Bosons with frustrated hopping on the trellis lattice at fixed chemical potential: moment bootstrap

Each site of the infinite trellis lattice (the 3.3.3.4.4 tiling, of ladders joined by zigzag bonds) holds any number of bosons, n = b†b. A site has 2 leg bonds, 1 rung bond and 2 zigzag bonds.
H = Σ_leg (b_i†b_j + h.c.) + 2 Σ_rung (b_i†b_j + h.c.) + 3 Σ_zigzag (b_i†b_j + h.c.) + 4 Σ n_i(n_i − 1).
Bound e, the lowest energy per site over all particle numbers.

Bounds and proved ranges are rounded outwards (lower ends down, upper ends up). Gaps come from the rounded bounds.

For a first lower bound, dropping (b_i + b_j)†(b_i + b_j) ≥ 0 from every bond leaves 4n(n − 1) − 10n on each site. For n = 0, 1, 2, … this convex function starts 0, −10, −12, −6, 8, so e ≥ −12.

Trial states give the upper bounds −3.20 from a mean-field product with ⟨n⟩ = 1.00 and |⟨b⟩| = 0.94; −3.36 from a product of clusters of 4 sites.

The bootstrap works with the moments of a large periodic lattice's ground state, which stays a ground state when averaged over the space group, complex conjugation and the global phase. Let 1 be a neighbour of site 0 across a leg bond, 2 be a neighbour across a rung bond and 3 be a neighbour across a zigzag bond, and average over the choices. Then
e = 4⟨b†²b²⟩ + 2⟨b₀†b₁⟩ + 2⟨b₀†b₂⟩ + 6⟨b₀†b₃⟩.
Minimizing this under constraints that the ground state obeys gives a lower bound. For any operators O, the matrix ⟨O†O′⟩ is positive (positivity), and ⟨[H, O]⟩ = 0 (stationarity). As no O can lower the energy, the matrix G(O, O′) = ½⟨O†[H, O′] + O′†[H, O]⟩ is positive too (stability). For example,
G(b, b) = −8⟨b†²b²⟩ − 2⟨b₀†b₁⟩ − 2⟨b₀†b₂⟩ − 6⟨b₀†b₃⟩
G(b†, b†) = 16⟨n⟩ + 8⟨b†²b²⟩ + 2⟨b₀†b₁⟩ + 2⟨b₀†b₂⟩ + 6⟨b₀†b₃⟩
G(n, n) = −2⟨b₀†b₁⟩ − 2⟨b₀†b₂⟩ − 6⟨b₀†b₃⟩
G(b², b²) = −8⟨b†²b²⟩ − 16⟨b†³b³⟩ − 4⟨b₀†²b₀b₁⟩ − 4⟨b₀†²b₀b₂⟩ − 12⟨b₀†²b₀b₃⟩
G(b†b², b†b²) = −8⟨b†²b²⟩ − 24⟨b†³b³⟩ − 8⟨b†⁴b⁴⟩ − 4⟨b₀†²b₀b₁⟩ − 4⟨b₀†²b₀b₂⟩ − 12⟨b₀†²b₀b₃⟩ − 2⟨b₀†³b₀²b₁⟩ − 2⟨b₀†³b₀²b₂⟩ − 6⟨b₀†³b₀²b₃⟩
G(b†², b†²) = 16 + 128⟨n⟩ + 104⟨b†²b²⟩ + 16⟨b†³b³⟩ + 8⟨b₀†b₁⟩ + 8⟨b₀†b₂⟩ + 24⟨b₀†b₃⟩ + 4⟨b₀†²b₀b₁⟩ + 4⟨b₀†²b₀b₂⟩ + 12⟨b₀†²b₀b₃⟩
G(b, b†b²) = −8⟨b†²b²⟩ − 8⟨b†³b³⟩ − 2⟨b₀†²b₀b₁⟩ − 2⟨b₀†²b₀b₂⟩ − 6⟨b₀†²b₀b₃⟩

The first rung is positivity for the operators 1, b₀², b₀³, and b, b† and n on site 0 and its 5 neighbours. Later rungs add stationarity and stability, which grow with the moments in use, and these groups of operators with their adjoints (not counting any that the first rung has):
hops (10 operators): b_i†b_j, n_j on bonds at site 0
far (20 operators): b within two steps
cubics (52 operators): b_i, n_i b_i, n_i b_j, b_i†b_j² on the hops' bonds
pairs (21 operators): b_i², b_i b_j there
quartics (31 operators): b_i†²b_i², b_i†²b_i b_j, n_i n_j there
integers: ⟨O†(n₀ − m)(n₀ − m − 1)O′⟩ is positive, for m = 0…3 and O of degree 2 or less
Each dual certificate is checked in interval arithmetic. Its residual is controlled by a priori bounds ⟨b†ᵏbᵏ⟩ ≤ 2.3, 2.9, 4.8, 8.8, … for k = 1, 2, …, which follow from G(bᵏ, bᵏ) ≥ 0.

Each row keeps the earlier constraints. Where there was a choice, the first column shows the gap that each candidate would leave, and the best was taken. Gaps to −3.36 are relative to the size of the best trial state's hopping energy, which is 5.41.
gap if added | added | moments | largest matrix | e ≥ | gap | seconds (other candidates excluded)
– | first rung | 17 | 7 | −6.57 | 59% | 0.03
– | stationarity and stability | 32 | 7 | −6.57 | 59% | 0.03
hops 22%, far 59%, cubics 26%, pairs 59%, quartics 52%, integers 53% | hops | 204 | 17 | −4.56 | 22% | 0.1
far 22%, cubics 18%, pairs 21%, quartics 17%, integers 22% | quartics | 500 | 48 | −4.29 | 17% | 0.4
far 17%, cubics 16%, pairs 17%, integers 17% | cubics | 1339 | 48 | −4.23 | 16% | 3
far 13%, pairs 16%, integers 16% | far | 1755 | 48 | −4.09 | 13% | 6
pairs 13%, integers 13% | integers | 1755 | 48 | −4.08 | 13% | 7
– | pairs | 1755 | 48 | −4.08 | 13% | 8
The last rung has 185 stationarity equations. Its gap is 23% without stability, 18%* without quartics, 17% without cubics, 16% without hops, 16% without far and still 13% without any one of stationarity, integers or pairs. An asterisk means that the solver stalled short of the optimum, and the entry is the best that was certified with those constraints or some of them.

Some optimal moments of the first and last rungs follow. They are uncertified, and quantities at an optimum use their unrounded values. Extremizing a moment on the last rung, with the energy held below the best trial state's, proves a range for it. A dash marks a first-rung moment that isn't in e, or a range that wasn't calculated.
moment | first rung | last rung | proved range
⟨n⟩ | 1.28 | 1.09 | 0.81 to 1.26
⟨b†²b²⟩ | 0.36 | 0.53 | 0.17 to 0.77
⟨b₀†b₁⟩ | 0.16 | 0.02 | −0.77 to 0.95
⟨b₀†b₂⟩ | −1.281 | −0.964 | –
⟨b₀†b₃⟩ | −0.961 | −0.717 | –
⟨n₀n₁⟩ | – | 1.190 | –
⟨b†³b³⟩ | – | 0.110 | –
At the last optimum, G(b, b†b²)² ≤ G(b, b) G(b†b², b†b²) reads 0.813² ≤ 1.97 × 2.91. The bounds leave open whether the density is exactly 1. Maximizing e under the same constraints, with no trial state, gives e ≤ −0.82. In all, −4.08 ≤ e ≤ −3.36. Fitted to the last rung's moments, the operator A ≈ b₀ + 0.5n₀b₀ + 0.27 Σ_leg b_j + 0.098 Σ_rung b_j + 0.8 Σ_zigzag b_j − 0.017n₀ Σ_leg b_j + 0.025n₀ Σ_rung b_j − 0.068n₀ Σ_zigzag b_j + 0.016 Σ_leg n_j b_j − 0.096 Σ_rung n_j b_j + 0.24 Σ_zigzag n_j b_j has ⟨A†A⟩ = 0.00042 before rounding, against 1.1 for its first term alone, so its square is a nearly tight constraint.

With stationarity, stability, hops, quartics and cubics added, at other chemical potentials:
coefficient of Σ n | e ≥ | trial state's e | ⟨n⟩
2 | −2.30 | −1.60 | 0.47 to 1.03
−2 | −6.68 | −5.67 | 0.99 to 1.56
−4 | −9.66 | −8.50 | 1.25 to 1.82